Two-electron density-matrix bounds for LiPH with P–H at 2.4 Å, (5e, 7o)

The model geometry is Cs, with these bond lengths in Å: Li–P 2.34; P–H 1.44. Angle: H–P–Li 91°. From there P–H is set to 2.4 Å, the pieces moving rigidly. H is the Coulomb Hamiltonian of 5 electrons in the 7 natural orbitals of a ²A″ CASSCF/def2-SVP solution, with 7 inner orbitals (6 a′, 1 a″) kept full. This finite model is defined by its integrals in double precision, and its lower bounds say nothing about the continuum.

Orbitals (Cs labels; main atomic weights; outer means beyond the valence shells):
1 (a′): on P; P 3p 58%, P 3s 36%
2 (a′): σ(P–H); H 1s 53%, P 3p 44%
3 (a″): P 3pπ
4 (a′): σ*(P–H); P 3p 53%, H 1s 45%
5 (a′): outer
6 (a″), 7 (a′): outer P d

The determinant Φ with occupations |2210000⟩ and unpaired spins up lies at −348.5164 hartree. E is H's lowest doublet eigenvalue, in millihartree (mEh) from there, and −E will be called the correlation energy. How closely does each positivity condition bound E, and what does it forbid?

Energy bounds are rounded outwards (lower ones down, upper ones up). The gaps and percentages that follow come from the printed numbers, and are rounded down where marked ≥.

⟨H⟩ is linear in the one- and two-electron density matrices (the moments), so its minimum under conditions that every state obeys is a lower bound, here certified in interval arithmetic. The minimizing moments are called the optimum. With annihilators a, occupations n = a†a and their total N, ⟨B†B⟩ ≥ 0 for any linear combination B of monomials aa (D), a†a† (Q) or a†a (G). For aaa (T1) or a†aa (T2), the three-electron terms cancel in ⟨B†B + BB†⟩ ≥ 0. With S_z = S = 1/2, the sum rules are ⟨X(N↑ − 3)⟩ = ⟨X(N↓ − 2)⟩ = ⟨XS₊⟩ = 0 for X = 1 or a†a. They fix 3 ↑↑, 6 ↑↓ and 1 ↓↓ electron pairs, and 6, 20 and 10 hole pairs. The 923 distinct moments fill blocks of these sizes.
operators | A′ | A″
D, Q, ΔS_z = 0 | 29 | 20
D, Q, ΔS_z = ±1 | 11 | 10
G, ΔS_z = 0 | 58 | 40
G, ΔS_z = ±1 | 29 | 20
T1, ΔS_z = ±1/2 | 75 | 72
T1, ΔS_z = ±3/2 | 15 | 20
T2, ΔS_z = ±1/2 | 260 | 230
T2, ΔS_z = ±3/2 | 75 | 72

H couples Φ by V = 144 mEh to a function with occupations |2012000⟩ that lies Δ = 351 above it, so those two alone reach about Δ/2 − √(V² + Δ²/4) = −52. Full CI (240 ²A″ functions) gives a state Ψ with the leading weights |2210000⟩ 0.846, |2012000⟩ 0.107, |2111000⟩ 0.024, |0210200⟩ 0.0035, |0211001⟩ 0.0028, |0220010⟩ 0.0022 and occupations 1.964, 1.753, 0.999, 0.250, 0.014, 0.010, 0.010. Ψ proves E ≤ −83.2515 and is numerically exact, so a lower bound's gap to that is its own slack. Among cheaper upper bounds, CISD (73 functions) gives −78.7, CISDT (170 functions) gives −80.6 and CISDTQ (231 functions) gives −83.2394, with excitations counted by orbital occupations.

In the ladder, Pauli caps each spin orbital at one electron. An eigenvalue is the least value of a condition's mean square over B with coefficients of norm 1, and the last column has those below −10⁻⁵ of the next two conditions, at each optimum.
conditions | E ≥ | gap | gap over −E | seconds | eigenvalues
D | −961 | 877.7485 | 1054% | 0.3 | Q −1.5, G −3.8
D+Pauli | −678 | 594.7485 | 714% | 0.3 | Q −0.99, G −2.4
DQ | −175.6 | 92.3485 | 111% | 0.3 | G −0.35, T1 −0.16
DG | −89.77 | 6.5185 | 7.8% | 0.5 | Q −0.047, T1 −0.049
DQG | −87.01 | 3.7585 | 4.5% | 0.5 | T1 −0.0067, T2 −0.010
DQG+T1 | −85.140 | 1.8885 | 2.3% | 1.1 | T2 −0.0026
DQG+T2 | −83.3303 | 0.0788 | 0.095% | 6.3 | T1 −0.00004
DQG+T1+T2 | −83.3291 | 0.0776 | 0.093% | 6.9 | –

D alone lets orbital 1 [on P] hold 2.22 electrons, and Pauli closes 32% of the D gap.

The D+Pauli optimum violates Q, for example on orbital 1 [on P]. For B = a†₁↑a†₁↓, B†B = (1−n₁↑)(1−n₁↓) = 1 − n₁↑ − n₁↓ + n₁↑n₁↓ has the mean 0.015 in Ψ, but −0.597 in that optimum. In all, Q closes 84% of the D+Pauli gap. Imposing this inequality alone gives E ≥ −622, or 11% of the gain from Q.

The DQ optimum violates G, for example on orbitals 2 [σ(P–H)] and 4 [σ*(P–H)]. Take B₁ = a†₄↑a₂↓ and B₂ = a†₂↑a₄↓.
rounded mean of | Ψ | DQ
B₁†B₁ = n₂↓(1−n₄↑) = n₂↓ − n₂↓n₄↑ | 0.861 | 0.761
B₂†B₂ = (1−n₂↑)n₄↓ = n₄↓ − n₂↑n₄↓ | 0.110 | 0.112
B₁†B₂ = a†₂↓a₄↑a†₂↑a₄↓ = −a†₂↑a†₂↓a₄↓a₄↑ | 0.305 | 0.348
In the last column the cross term's size exceeds the Cauchy–Schwarz limit √(0.761×0.112) = 0.292. For B = B₁ − 2B₂, ⟨B†B⟩ = 0.761 + 4×0.112 − 4×0.348 = −0.183, against 0.081 in Ψ. In all, G closes 96% of the DQ gap. Imposing this 2×2 block alone gives E ≥ −174.5, or 1.2% of the gain from G. All of G on these 2 orbitals gives E ≥ −173.9, or 1.9% of that gain.

The DG optimum violates Q, for example on orbitals 1 [on P], 2 [σ(P–H)] and 4 [σ*(P–H)]. Take B₁ = a†₄↑a†₄↓, B₂ = a†₂↑a†₂↓ and B₃ = a†₁↑a†₁↓.
rounded mean of | Ψ | DG
B₁†B₁ = (1−n₄↑)(1−n₄↓) = 1 − n₄↑ − n₄↓ + n₄↑n₄↓ | 0.860 | 0.843
B₂†B₂ = (1−n₂↑)(1−n₂↓) = 1 − n₂↑ − n₂↓ + n₂↑n₂↓ | 0.110 | 0.107
B₃†B₃ = (1−n₁↑)(1−n₁↓) = 1 − n₁↑ − n₁↓ + n₁↑n₁↓ | 0.015 | 0.017
B₁†B₂ = a₄↓a₄↑a†₂↑a†₂↓ = a†₂↑a†₂↓a₄↓a₄↑ | −0.305 | −0.309
B₁†B₃ = a₄↓a₄↑a†₁↑a†₁↓ = a†₁↑a†₁↓a₄↓a₄↑ | −0.030 | −0.078
B₂†B₃ = a₂↓a₂↑a†₁↑a†₁↓ = a†₁↑a†₁↓a₂↓a₂↑ | 0.010 | −0.007
For B = B₁ + 2B₂ + 2B₃, the last column gives ⟨B†B⟩ = 0.843 + 4×0.107 + 4×0.017 − 4×0.309 − 4×0.078 − 8×0.007 = −0.265, against 0.100 in Ψ. In all, Q closes 42% of the DG gap. Imposing this 3×3 block alone gives E ≥ −89.19, or 21% of the gain from Q. All of Q on these 3 orbitals gives E ≥ −88.54, or 45% of that gain.

The DQG optimum violates T1, for example on orbitals 2 [σ(P–H)], 3 [P 3pπ], 4 [σ*(P–H)] and 6 [outer P d]. Take B₁ = a₆↑a₄↑a₃↓ and B₂ = a₆↑a₃↑a₂↓ (braces are anticommutators).
rounded mean of | Ψ | DQG
{B₁†, B₁} = n₃↓n₄↑n₆↑ + (1−n₃↓)(1−n₄↑)(1−n₆↑) = 1 − n₃↓ − n₄↑ − n₆↑ + n₃↓n₄↑ + n₃↓n₆↑ + n₄↑n₆↑ | 0.860 | 0.860
{B₂†, B₂} = n₂↓n₃↑n₆↑ + (1−n₂↓)(1−n₃↑)(1−n₆↑) | 0.020 | 0.016
{B₁†, B₂} = [n₆↑ + (1−n₆↑)]a†₃↓a†₄↑a₃↑a₂↓ = a†₃↓a†₄↑a₃↑a₂↓ | −0.118 | −0.129
In the last column the cross term's size exceeds the Cauchy–Schwarz limit √(0.860×0.016) = 0.117. For B = B₁ + 6B₂, ⟨B†B + BB†⟩ = 0.860 + 36×0.016 − 12×0.129 = −0.112, against 0.164 in Ψ. In all, T1 closes 50% of the DQG gap. Imposing this 2×2 block alone gives E ≥ −86.98, or 1.6% of the gain from T1. All of T1 on these 4 orbitals gives E ≥ −86.95, or 3.2% of that gain.

The DQG optimum violates T2, for example on orbitals 2 [σ(P–H)], 3 [P 3pπ], 4 [σ*(P–H)] and 6 [outer P d]. Take B₁ = a†₂↓a₆↑a₄↑ and B₂ = a†₃↓a₆↑a₃↑.
rounded mean of | Ψ | DQG
{B₁†, B₁} = (1−n₂↓)n₄↑n₆↑ + n₂↓(1−n₄↑)(1−n₆↑) = n₂↓ − n₂↓n₄↑ − n₂↓n₆↑ + n₄↑n₆↑ | 0.856 | 0.856
{B₂†, B₂} = n₃↑(1−n₃↓)n₆↑ + (1−n₃↑)n₃↓(1−n₆↑) | 0.019 | 0.016
{B₁†, B₂} = −[n₆↑ + (1−n₆↑)]a†₃↓a†₄↑a₃↑a₂↓ = −a†₃↓a†₄↑a₃↑a₂↓ | 0.118 | 0.129
In the last column the cross term's size exceeds the Cauchy–Schwarz limit √(0.856×0.016) = 0.117. For B = B₁ − 6B₂, ⟨B†B + BB†⟩ = 0.856 + 36×0.016 − 12×0.129 = −0.116, against 0.124 in Ψ. In all, T2 closes 98% of the DQG gap. Imposing this 2×2 block alone gives E ≥ −86.97, or 1.1% of the gain from T2. All of T2 on these 4 orbitals gives E ≥ −86.68, or 9.0% of that gain.

The DQG+T1 optimum violates T2, for example on orbitals 2 [σ(P–H)], 3 [P 3pπ], 4 [σ*(P–H)] and 6 [outer P d]. Take B₁ = a†₂↓a₆↑a₄↑, B₂ = a†₃↓a₆↑a₃↑ and B₃ = a†₆↓a₆↑a₃↑.
rounded mean of | Ψ | DQG+T1
{B₁†, B₁} = (1−n₂↓)n₄↑n₆↑ + n₂↓(1−n₄↑)(1−n₆↑) = n₂↓ − n₂↓n₄↑ − n₂↓n₆↑ + n₄↑n₆↑ | 0.8555 | 0.8510
{B₂†, B₂} = n₃↑(1−n₃↓)n₆↑ + (1−n₃↑)n₃↓(1−n₆↑) | 0.0189 | 0.0188
{B₃†, B₃} = n₃↑n₆↑(1−n₆↓) + (1−n₃↑)(1−n₆↑)n₆↓ | 0.0027 | 0.0013
{B₁†, B₂} = −[n₆↑ + (1−n₆↑)]a†₃↓a†₄↑a₃↑a₂↓ = −a†₃↓a†₄↑a₃↑a₂↓ | 0.1175 | 0.1214
{B₁†, B₃} = [n₆↑ + (1−n₆↑)]a†₄↑a†₆↓a₃↑a₂↓ = a†₄↑a†₆↓a₃↑a₂↓ | 0.0009 | −0.0010
{B₂†, B₃} = −[n₃↑n₆↑ − (1−n₃↑)(1−n₆↑)]a†₆↓a₃↓ = (1 − n₃↑ − n₆↑)a†₆↓a₃↓ | 0.0023 | 0.0022
For B = B₁ − 6B₂ + 6B₃, the last column gives ⟨B†B + BB†⟩ = 0.8510 + 36×0.0188 + 36×0.0013 − 12×0.1214 − 12×0.0010 − 72×0.0022 = −0.0526, against 0.0683 in Ψ. In all, T2 closes 96% of the DQG+T1 gap. Imposing this 3×3 block alone gives E ≥ −85.119, or 1.2% of the gain from T2. All of T2 on these 4 orbitals gives E ≥ −85.099, or 2.3% of that gain.

The optima's moments, here and above, are uncertified. In this selection, n with no arrow counts both spins, and S is an orbital's spin.
rounded mean of | Ψ | DQG+T1+T2 | DQG+T1 | DQG | DQ
n₁ | 1.964 | 1.963 | 1.962 | 1.958 | 1.748
n₂ | 1.753 | 1.752 | 1.746 | 1.743 | 1.635
n₃ | 0.999 | 0.999 | 0.999 | 0.999 | 1.115
n₄ | 0.250 | 0.250 | 0.256 | 0.260 | 0.346
n₅ | 0.014 | 0.015 | 0.016 | 0.017 | 0.067
n₆ | 0.010 | 0.010 | 0.011 | 0.012 | 0.049
n₇ | 0.010 | 0.010 | 0.011 | 0.012 | 0.041
a†₄↑a†₄↓a₂↓a₂↑ | −0.305 | −0.305 | −0.306 | −0.307 | −0.348
a†₅↑a†₅↓a₁↓a₁↑ | −0.063 | −0.063 | −0.069 | −0.069 | −0.170
a†₆↑a†₆↓a₁↓a₁↑ | −0.045 | −0.045 | −0.047 | −0.048 | −0.088
S₂·S₃ | −0.013 | −0.013 | −0.014 | −0.016 | −0.050
S₃·S₄ | −0.012 | −0.012 | −0.014 | −0.015 | −0.009

So −83.3291 ≤ E ≤ −83.2515. CISD provably holds at least 78.7/87.01 ≥ 90.4% of the correlation energy by DQG, and 78.7/83.3291 ≥ 94.4% by DQG+T1+T2.